Which occupied and virtual blocks of T1 and T2 matter: two Be–Be σ bonds and two empty orbitals of Be₅ as a flat ring with equal angles and spacing 2.20 Å

Be₅, as a flat ring with equal angles and spacing 2.20 Å. We keep 4 electrons in 6 localized RHF/6-31G orbitals, and freeze the other 16. Filled in the mean field: 1 = σ(Be3–Be4), 2 = σ(Be4–Be5). Empty: 3 = p(Be3), 4 = p(Be4), 5 = σ*(Be3–Be4), 6 = σ*(Be4–Be5).

H = Σ h_pq E_pq + ½ Σ (pq|rs)(E_pq E_rs − δ_qr E_ps), where E_pq = a_p†a_q + b_p†b_q, and a and b annihilate up and down electrons. Our bounds are for this finite model, defined by these rounded integrals, with h_pq = h_qp, (pq|rs) = (qp|rs) = (rs|pq) and all others zero. Repulsion integrals under 10 were replaced by their mean field. All energies are in millihartree.
h11 = −1185, h22 = −1185, h33 = −735, h44 = −977, h55 = −749, h66 = −749, h12 = −61, h13 = 57, h14 = −52, h15 = 84, h16 = −14, h23 = −30, h24 = −52, h25 = 14, h26 = −84, h34 = 43, h35 = −77, h36 = 34, h45 = −23, h46 = 23, h56 = 32
(11|11) = 406, (11|22) = 227, (11|33) = 301, (11|44) = 301, (11|55) = 387, (11|66) = 241, (22|22) = 406, (22|33) = 165, (22|44) = 301, (22|55) = 241, (22|66) = 387, (33|33) = 397, (33|44) = 193, (33|55) = 310, (33|66) = 167, (44|44) = 397, (44|55) = 310, (44|66) = 310, (55|55) = 394, (55|66) = 254, (66|66) = 394
(13|13) = 30, (14|14) = 30, (15|15) = 80, (16|16) = 10, (24|24) = 30, (25|25) = 10, (26|26) = 80, (35|35) = 24, (45|45) = 24, (46|46) = 24, (56|56) = 10
(11|13) = −19, (11|14) = 19, (11|16) = −19, (11|24) = 17, (11|25) = −22, (11|26) = 42, (11|46) = 27, (22|13) = −19, (22|14) = 17, (22|15) = −42, (22|16) = 22, (22|23) = 30, (22|24) = 19, (22|25) = 19, (22|45) = −27, (33|14) = 21, (33|15) = 66, (33|16) = −10, (33|23) = −22, (33|24) = 15, (33|25) = −18, (33|26) = 17, (33|46) = 17, (44|12) = 20, (44|13) = −21, (44|15) = −66, (44|23) = 11, (44|26) = 66, (44|56) = 14, (55|13) = −14, (55|14) = 14, (55|16) = −15, (55|24) = 12, (55|25) = −19, (55|26) = 48, (55|46) = 23, (66|13) = −18, (66|14) = 12, (66|15) = −48, (66|16) = 19, (66|23) = 27, (66|24) = 14, (66|25) = 15, (66|45) = −23
(12|15) = −11, (12|26) = 11, (13|14) = −12, (13|35) = 22, (14|24) = 20, (14|45) = −22, (14|46) = 11, (14|56) = −11, (15|23) = −10, (15|26) = −17, (15|56) = −10, (16|45) = −10, (24|45) = −11, (24|46) = 22, (24|56) = −11, (25|46) = −10, (26|56) = 10

We want the energy E of the lowest singlet to within 0.3, using only some blocks of the three-index conditions. A block takes each factor from one class of the mean field's orbitals: occupied (o), {1,2}; virtual (v), {3,4,5,6}. The variational 2-RDM (two-electron reduced density matrix) lower bound, or bootstrap, is a semidefinite program. Its unknowns are the one- and two-body moments (expectation values), and it minimizes ⟨H⟩ under conditions that the true state meets. The moments that it finds, the minimizer, need not be those of any state. They can be taken real, and averaged over spin rotations. We start with the sum rules ⟨N⟩ = 4, ⟨E_pq N⟩ = 4⟨E_pq⟩ and ⟨S²⟩ = 0, and with ⟨O†O⟩ ≥ 0 for every O that removes two electrons (the P condition), adds two (Q) or moves one (G). At each step we try further conditions, shortlist them, and from that list keep the cheapest that meets the target, or else the cheapest that gains at least nine tenths as much as the best. A new block can be a matrix of its own, or share one with other blocks, which adds the entries between them. If it joins the last matrix that we kept, we count only the rise in cost.

For orbital 1, say, α1 = a1†a1, β1 = b1†b1, α1′ = 1 − α1, n1 = E11, and m1 = 2 − n1. A configuration lists the number of electrons in each orbital. The upper bound comes from a trial state, here the lowest singlet eigenvector, at −3042.571. Its main configurations, with their weights rounded down, are 220000 96.8%, 200002 0.79%, 020020 0.77%, 110200 0.28%, 022000 0.26%, 020200 0.20%. Numbers are computed in floating point unless they are called proved. Proved bounds are rounded outwards. Unproved energies and gains can be off by 1 in their last digit, as we round them so that they add up. Working uses the printed numbers, an expectation value given without working uses the unrounded moments, and a 0 may be a small number rounded.

Step 1. P, Q and G give −3044.337, which leaves a gap of 1.766. We show a few of the moments, rounded, in units of 10⁻⁴. We mostly pick ones that differ a lot from the trial state's, or that a test below depends on.
moment | meaning | trial state | minimizer
m1m2 | holes in σ(Be3–Be4) times holes in σ(Be4–Be5) | 61 | 314
m1n4 | holes in σ(Be3–Be4) times electrons in p(Be4) | 195 | 351
m1n6 | holes in σ(Be3–Be4) times electrons in σ*(Be4–Be5) | 20 | 123
m2n4 | holes in σ(Be4–Be5) times electrons in p(Be4) | 151 | 301
E21² | a pair from σ(Be3–Be4) to σ(Be4–Be5) | 71 | 132
E42² | a pair from σ(Be4–Be5) to p(Be4) | −849 | −1031
E62² | a pair from σ(Be4–Be5) to σ*(Be4–Be5) | −1778 | −1841
Against the trial state, the minimizer changes the terms of H that move no electrons by +3.85. Among the others, it saves most on moving a pair from σ(Be4–Be5) to p(Be4) (−0.55), then a pair from σ(Be4–Be5) to σ*(Be4–Be5) (−0.50), then two electrons from σ(Be3–Be4) and σ(Be4–Be5) to p(Be4) (−0.39).
With K = n3 + n4 + n5 + n6 electrons excited, ⟨K(K − 1)⟩/⟨K⟩ would be 1 for double excitations alone. It is 1.02 in the trial state and 1.64 in the minimizer, whose excitations come in larger bunches.

To find the numbered tests, we scan thousands of simple three-index inequalities at the minimizer, and pick a few that it breaks, favouring short ones with a large estimated gain.

Erdahl's T1 condition is ⟨O†O + OO†⟩ ≥ 0 for any sum O of products of three annihilators. The three-body terms cancel.
(1) This tests the amplitude for moving a pair from σ(Be4–Be5) to σ*(Be4–Be5) with the T1 operators u = a2b2a4, v = a1b1a4 and w = a4a6b6, writing (u,v) for ⟨u†v + vu†⟩.
(u,u) = ⟨α2β2α4 + α2′β2′α4′⟩ = ⟨α4 + α2′β2′ − α2′α4 − β2′α4⟩ = 111 + 129 − 78 − 73 = 89
(v,v) = ⟨α1β1α4 + α1′β1′α4′⟩ = ⟨α4 + α1′β1′ − α1′α4 − β1′α4⟩ = 111 + 179 − 91 − 85 = 114
(w,w) = ⟨α4α6β6 + α4′α6′β6′⟩ = ⟨1 − α4 − α6 − β6 + α4α6 + α4β6 + α6β6⟩ = 10000 − 111 − 99 − 99 + 20 + 19 + 92 = 9822
(u,v) = ⟨a2†b2†b1a1⟩ = 66
(u,w) = ⟨a6†b6†b2a2⟩ = −921
(v,w) = ⟨a6†b6†b1a1⟩ = −206
For O = 12u − 5v + w, (O,O) = 144(89) + 25(114) + 9822 − 120(66) + 24(−921) − 10(−206) = −2476, which is impossible. The trial state gives 5267.

T2 is like T1, but for products of a creator followed by two annihilators.
(2) This tests the amplitude for moving a pair from σ(Be3–Be4) to σ(Be4–Be5) with the T2 operators u = b1†a2a6, v = b6†a2a6 and w = b2†a1a6.
(u,u) = ⟨β1′α2α6 + β1α2′α6′⟩ = ⟨α2′ − β1′α2′ + β1′α6 − α2′α6⟩ = 168 − 86 + 30 − 98 = 14
(v,v) = ⟨α2α6β6′ + α2′α6′β6⟩ = ⟨α6 − α2′α6 + α2′β6 − α6β6⟩ = 99 − 98 + 95 − 92 = 4
(w,w) = ⟨α1β2′α6 + α1′β2α6′⟩ = ⟨α1′ − α1′β2′ − α1′α6 + β2′α6⟩ = 211 − 86 − 32 + 95 = 188
(u,v) = ⟨b6†b1α2′ − b6†b1α6⟩ = 12 − (−1) = 13
(u,w) = ⟨−a2†b2†b1a1⟩ = −66
(v,w) = ⟨−a1†b6†b2a2⟩ = −3
For O = 3u − 2v + w, (O,O) = 9(14) + 4(4) + 188 − 12(13) + 6(−66) − 4(−3) = −210, which is impossible. The trial state gives 255.

A condition's cost is its number of Lagrange multipliers: one for an equation or inequality, and r(r + 1)/2 for each spin block with r rows, which makes 2034 for P, Q and G. Its least eigenvalue is that of its matrix at the current minimizer, in the moments' units, with a row for each distinct product of operators. Its gain is the rise in the bound when we add it and solve again.
condition | cost | least eigenvalue | gain
T1 on ooo | 3 | 9730 | 0.000
T1 on oov | 146 | −0.01 | 0.000
T1 on ovv | 606 | −7.2 | 0.027
T1 on vvv | 220 | 9691 | 0.000
T2 on o†oo | 39 | 7.9 | 0.000
T2 on o†ov | 664 | −18 | 0.121
T2 on o†vv | 606 | 9686 | 0.000
T2 on v†oo | 146 | 9688 | 0.000
T2 on v†ov | 2608 | −16 | 0.250
T2 on v†vv | 2380 | −18 | 0.095
We keep T2 on v†ov, and the gap falls to 1.516.

Step 2.
moment | meaning | trial state | minimizer
m1m2 | holes in σ(Be3–Be4) times holes in σ(Be4–Be5) | 61 | 303
m1n6 | holes in σ(Be3–Be4) times electrons in σ*(Be4–Be5) | 20 | 121
E21² | a pair from σ(Be3–Be4) to σ(Be4–Be5) | 71 | 119
E42² | a pair from σ(Be4–Be5) to p(Be4) | −849 | −992
E62² | a pair from σ(Be4–Be5) to σ*(Be4–Be5) | −1778 | −1834
⟨K(K − 1)⟩/⟨K⟩ is 1.60, against 1.02 in the trial state.

(3) This tests the amplitude for moving a pair from σ(Be3–Be4) to σ(Be4–Be5) with the T2 operators u = b1†a2a6, v = b1†a1a2 and w = b2†a1a6.
(u,u) = ⟨β1′α2α6 + β1α2′α6′⟩ = ⟨α2′ − β1′α2′ + β1′α6 − α2′α6⟩ = 166 − 86 + 29 − 98 = 11
(v,v) = ⟨α1β1′α2 + α1′β1α2′⟩ = ⟨β1′ − α1′β1′ + α1′α2′ − β1′α2′⟩ = 211 − 175 + 65 − 86 = 15
(w,w) = ⟨α1β2′α6 + α1′β2α6′⟩ = ⟨α1′ − α1′β2′ − α1′α6 + β2′α6⟩ = 211 − 86 − 31 + 94 = 188
(u,v) = ⟨−a6†a1β1′ + a6†a1α2′⟩ = −(−7) + 7 = 14
(u,w) = ⟨−a2†b2†b1a1⟩ = −60
(v,w) = ⟨−a6†b1†b2a2⟩ = −3
For O = 4u − 2v + w, (O,O) = 16(11) + 4(15) + 188 − 16(14) + 8(−60) − 4(−3) = −268, which is impossible. The trial state gives 382.

From here on we list a block on its own only if its least eigenvalue is negative, and among the six lowest for single blocks. We try only a few shared matrices: up to five that add a block to the last matrix that we kept and, from step 3, up to two that pair new blocks of the other type, T1 or T2. Where there are more to choose from, we compare their least eigenvalues, and favour low ones. We solve with 14 conditions, and list 8.
condition | cost | least eigenvalue | gain
T1 on ovv | 606 | −1.4 | 0.001
T2 on o†ov | 664 | −15 | 0.072
T2 on v†vv | 2380 | −2.5 | 0.006
T2 on v†ov and o†oo in one matrix | 615 | −18 | 0.129
T2 on v†ov and o†ov in one matrix | 3224 | −21 | 0.412
T2 on v†ov and o†vv in one matrix | 3038 | −30 | 0.537
T2 on v†ov and v†oo in one matrix | 1298 | −4.7 | 0.062
T2 on v†ov and v†vv in one matrix | 7244 | −12 | 0.236
The last addition has cut the gain of T2 on v†vv from 0.095 to 0.006. We keep T2 on v†ov and o†vv in one matrix, and the gap falls to 0.979.

Step 3.
moment | meaning | trial state | minimizer
m2 | holes in σ(Be4–Be5) | 268 | 321
m1m2 | holes in σ(Be3–Be4) times holes in σ(Be4–Be5) | 61 | 175
E41² | a pair from σ(Be3–Be4) to p(Be4) | −899 | −1018
E42² | a pair from σ(Be4–Be5) to p(Be4) | −849 | −992
E61m2 | an electron from σ(Be3–Be4) to σ*(Be4–Be5), times holes in σ(Be4–Be5) | 15 | 49
⟨K(K − 1)⟩/⟨K⟩ is 1.27, against 1.02 in the trial state.

(4) This tests the amplitude for moving an electron from σ(Be3–Be4) to σ*(Be4–Be5) with the T2 operators u = b6†a2a6, v = b1†a2a6 and w = b2†a1a6.
(u,u) = ⟨α2α6β6′ + α2′α6′β6⟩ = ⟨α6 − α2′α6 + α2′β6 − α6β6⟩ = 98 − 96 + 92 − 88 = 6
(v,v) = ⟨β1′α2α6 + β1α2′α6′⟩ = ⟨α2′ − β1′α2′ + β1′α6 − α2′α6⟩ = 161 − 54 + 16 − 96 = 27
(w,w) = ⟨α1β2′α6 + α1′β2α6′⟩ = ⟨α1′ − α1′β2′ − α1′α6 + β2′α6⟩ = 205 − 54 − 20 + 92 = 223
(u,v) = ⟨b6†b1α2′ − b6†b1α6⟩ = 15 − 0 = 15
(u,w) = ⟨−a1†b6†b2a2⟩ = −2
(v,w) = ⟨−a2†b2†b1a1⟩ = −56
For O = 7u − 5v − w, (O,O) = 49(6) + 25(27) + 223 − 70(15) − 14(−2) + 10(−56) = −390, which is impossible. The trial state gives 572.

We solve with 14 conditions, and list 6.
condition | cost | least eigenvalue | gain
T2 on v†ov, o†vv and o†oo in one matrix | 895 | −13 | 0.257
T2 on v†ov, o†vv and o†ov in one matrix | 4440 | −12 | 0.347
T2 on v†ov, o†vv and v†oo in one matrix | 1858 | −1.9 | 0.058
T2 on v†ov, o†vv and v†vv in one matrix | 9580 | −6.9 | 0.260
T1 on oov and vvv in one matrix | 702 | −9.5 | 0.096
T1 on oov and ovv in one matrix | 1312 | −9.0 | 0.040
We keep T2 on v†ov, o†vv and o†ov in one matrix, and the gap falls to 0.632.

Step 4.
moment | meaning | trial state | minimizer
m2 | holes in σ(Be4–Be5) | 268 | 307
n4 | electrons in p(Be4) | 172 | 201
m1m2 | holes in σ(Be3–Be4) times holes in σ(Be4–Be5) | 61 | 129
E51 | an electron from σ(Be3–Be4) to σ*(Be3–Be4) | 4 | 10
E42² | a pair from σ(Be4–Be5) to p(Be4) | −849 | −937
Against the trial state, the minimizer changes the terms of H that move no electrons by +2.07. Among the others, it saves most on moving a pair from σ(Be4–Be5) to p(Be4) (−0.26), then an electron from σ(Be3–Be4) to σ*(Be3–Be4) (−0.23), then an electron from σ(Be3–Be4) to σ(Be4–Be5) (−0.19).

We solve with 12 conditions, and list 5.
condition | cost | least eigenvalue | gain
T2 on v†ov, o†vv, o†ov and o†oo in one matrix | 1183 | −10 | 0.311
T2 on v†ov, o†vv, o†ov and v†oo in one matrix | 2434 | −2.0 | 0.062
T2 on v†ov, o†vv, o†ov and v†vv in one matrix | 12012 | −9.5 | 0.383
T1 on oov and vvv in one matrix | 702 | −6.7 | 0.113
T1 on oov and ovv in one matrix | 1312 | −1.2 | 0.001
We keep T2 on v†ov, o†vv, o†ov and v†vv in one matrix, and the gap falls to 0.249.

T2′ extends T2 by letting each of its two squares add its own single annihilators, on any of the same orbitals, to O.
These four additions cost 22098, and meet the target. For comparison, P, Q and G would leave 0.776 with all of T1 at a cost of 2695, or 0.029 with all of T2′ at a cost of 30201.

For the conditions that we kept, the Lagrange multipliers write H as a constant plus terms with nonnegative expectation values (a sum-of-squares certificate, too long to print). Rounding them and the trial state, checking in exact arithmetic and rounding the result outwards proves −3042.820 ≤ E ≤ −3042.571.
Evaluating the certificate in the trial state shows where the remaining gap is, rounded so as to add up: 0.016 in P, 0.050 in Q, 0.039 in G and 0.144 in T2 on v†ov, o†vv, o†ov and v†vv in one matrix.